Gap of an XYZ ferromagnet at its factorizing field on the square–octagon lattice

Spins ½ sit on the square–octagon lattice (each site has 2 square bonds and 1 linking bond). H sums a term h over the bonds: P + 2Q, where P projects on |↑↑⟩ − 2|↓↓⟩ and Q on the singlet. Bound the least nonzero level Δ in the limit of large tori.

All bounds are rounded outwards (lower ones down, upper ones up). The percentage width comes from the printed bounds.

In Pauli matrices, h = 3/4 − (7/10)XX′ − (3/10)YY′ − (1/4)ZZ′ − (3/20)(Z + Z′). The two uniform products of |↑⟩ ± (√2/2)|↓⟩ have zero energy, and overlap by 1/3 per site.

Upper bounds. Call one ground state's spin 0 and the orthogonal spin 1. Then h gives 01 the energy 7/5 and 11 the energy 1/5, with amplitude −3/5 for 01 ↔ 10 and −√2/5 for 01 ↔ 11. Waves of a few flips become orthogonal to both ground states on large tori. One flip spread evenly over all sites costs 3 × 4/5 = 12/5. The normalized uniform waves of one flip, two on square bonds and two on linking bonds have the matrix [[12/5,−2√2/5,−2/5], [−2√2/5,29/5,0], [−2/5,0,29/5]], whose lowest level gives Δ ≤ 2.27. Bloch waves of all configurations within 1, 2, 3 moves of one flip (10, 32, 113 per cell, 0.03 s) give 2.27, 2.23, 2.22, and 91.9% of the best one's weight is on single flips. Allowing up to 5 moves gains nothing in the first 3 digits.

Lower bounds come from H² ≥ γH. In H², products of disjoint bonds are ≥ 0, and adjacent ones obey {h,h′} ≥ −c(h + h′), with c set by the worse parity sector of three spins:
on ↓↑↑, ↑↓↑, ↑↑↓, ↓↓↓: h + h′ = [[6,−5,0,−2], [−5,10,−5,0], [0,−5,6,−2], [−2,0,−2,8]]/5, {h,h′} = [[10,−30,29,−18], [−30,50,−30,20], [29,−30,10,−18], [−18,20,−18,32]]/25, c = 19/30
Also h ≤ h² ≤ 2h. So each bond is left with γ = 1 − 4 × 19/30 ≈ −1.5, which proves nothing.

Knabe's argument squares the star of bonds at each site, which counts each adjacent pair once and each h² twice. The star of 3 has gap ≥ 0.851 (a root of 25x³ − 200x² + 441x − 246). Then each bond is left with γ = 0.851 + 0.851 − 2 ≈ −0.30, which proves nothing.
The squares of bonds have gap ≥ 1.238 (a root of 25x³ − 275x² + 832x − 656). Square each instead, correct the count of h², and pay c for the adjacent pairs left over. Then the weakest bonds, the linking ones, are left with γ = 1 − 4 × 19/30 ≈ −1.5, which proves nothing.

A semidefinite program instead splits H² − γH, sharing out its nearby products and each P and Q among clusters so that every cluster's operator is ≥ 0:
clusters added | shapes so far | unknown weights | Δ ≥ | seconds
three connected sites | 2 | 6 | fails (≈ −0.70) | 0.02
a site with its neighbours and all their mutual bonds | 3 | 12 | 0.528 | 0.04
loops of 4 and 8 sites | 5 | 26 | 1.29 | 0.5
all connected sets of 4 | 8 | 47 | 1.29 | 0.7
all connected sets of 5 | 15 | 133 | 1.40 | 0.8
Without the products of disjoint bonds, the last row would give 0.555.

So 1.40 ≤ Δ ≤ 2.22, a width of 37% of the upper bound.